One electron on the bare nuclei of CH₄NO₂P (SMILES O=[N+]([O-])CP)

The 9 nuclei of CH₄NO₂P are fixed by this idealized Z-matrix, in bohr and degrees:
O1
N2 O1 2.35
O3 N2 2.35 O1 125.5
C4 N2 2.85 O1 117.5 O3 179
P5 C4 3.45 N2 105.5 O1 90
H6 C4 2.05 N2 107.5 O1 −149
H7 C4 2.05 N2 107.5 O1 −31
H8 P5 2.7 C4 97.5 N2 −48
H9 P5 2.7 C4 97.5 N2 48
One nonrelativistic electron in ℝ³ has H = −½Δ − Σ Zᵢ/rᵢ in atomic units. We enclose the deepest levels of this ion, CH₄NO₂P⁴⁷⁺.

Bounds are rounded outwards (lower ones down, upper ones up). Percentages come from the printed numbers.

Near a nucleus Z, the other 8 attract by Φ + U₁ + U₂ + …, where the multipole Uₗ has the angular mean square (Mₗrˡ)²/(2l+1), so M₁ is the field. Its 1s level should be near e = −Z²/2 − Φ. Distances are shown rounded, but all sums use them unrounded.
P5: Φ = 8/6.24 + 7/5.03 + 8/6.25 + 6/3.45 + 2×1/4.65 + 2×1/2.7 ≈ 6.863, so e ≈ −119.363. The fields, 0.50 from C4, 0.28 from N2, 0.21 from O1, 0.20 from O3 and 4 more, combine to M₁ = 1.22; M₂ = 0.178 and M₃ = 0.058.

Cutting space into disjoint balls and their exterior, with Neumann conditions, lowers every level. For a nucleus alone in a ball of radius d, the slopes of hydrogen's regular s and p solutions at Zd give floors, in units of Z²: P (d = 1) has its first two levels above −0.501×225 and −0.126×225; O (d = 0.6) has no level under −0.509×64; N (d = 0.6) has no level under −0.522×49; C (d = 0.7) has no level under −0.522×36; H (d = 0.6) has no level under −2.557. In O1's ball the others attract by at most Σ Z/(distance − 0.6) ≈ 7/1.75 + 8/3.58 + 6/3.85 + 15/5.64 + 1/5.39 + 1/4.08 + 1/4.65 + 1/6.05, which rounds up to 11.3. The exterior's potential is harmonic, so it is lowest on some ball's surface. For each ball, here are that attraction, the floors under its first two levels, and the floor under the potential on its surface.
ball | others | first | second | surface
O1, O3 | 11.3 | −43.9 | – | −24.7
N2 | 16.3 | −41.9 | – | −28.0
C4 | 15.0 | −33.8 | – | −23.6
P5 | 9.0 | −121.8 | −37.4 | −24.0
H6 (the worst H) | 14.2 | −16.8 | – | −15.9
So at most one level lies under ρ = −43.9, set by O1's first level, and the ground energy is at least −121.8, against −1152 for the united atom. The balls tried give no ρ a full hartree above the 1s levels of C, N and O, so those aren't enclosed.

With that count, Temple's lower bound lies about σ²/(−43.9 − e) under the energy of a trial function with variance σ². A plain 1s has σ² ≈ M₁²/Z² + 9M₂²/2Z⁴ + 45M₃²/Z⁶. The factor 1 + Σ Uₗ(1/(lZ²) + r/((l+1)Z)), over l ≤ L, cancels those multipoles and gains about 9M₁²/4Z⁴ + 15M₂²/2Z⁶ + 525M₃²/8Z⁸.
P5: σ² ≈ 1.22²/225 + 0.178²/11250 + 0.058²/253125 ≈ 0.0066, and with every remainder bounded it is at most 0.0067, costing 0.0067/75.5 = 8.9×10⁻⁵. Polarizing gains 6.6×10⁻⁵ + 2.1×10⁻⁸ + 8.6×10⁻¹¹, and leaves σ² ≤ 3.3×10⁻⁶, 4.6×10⁻⁸, 3.2×10⁻⁸ for L = 1, 2, 3.

Temple's and Ritz's bounds take 80 ms of interval arithmetic. The table has the level's enclosure without polarization, its widths before rounding as L grows, and the best enclosure.
level | near | L=0 | widths at L=1, 2, 3 | best | width/Φ
1 | P5 | [−119.362943, −119.362855] | 4×10⁻⁸, 6×10⁻¹⁰, 4×10⁻¹⁰ | [−119.362921234, −119.362921232] | 3×10⁻⁸%

To more digits P5's e is in [−119.3628552, −119.3628551], so level 1 lies between 6.60×10⁻⁵ and 6.62×10⁻⁵ below it. The balls' −121.8 was 2.0% too low.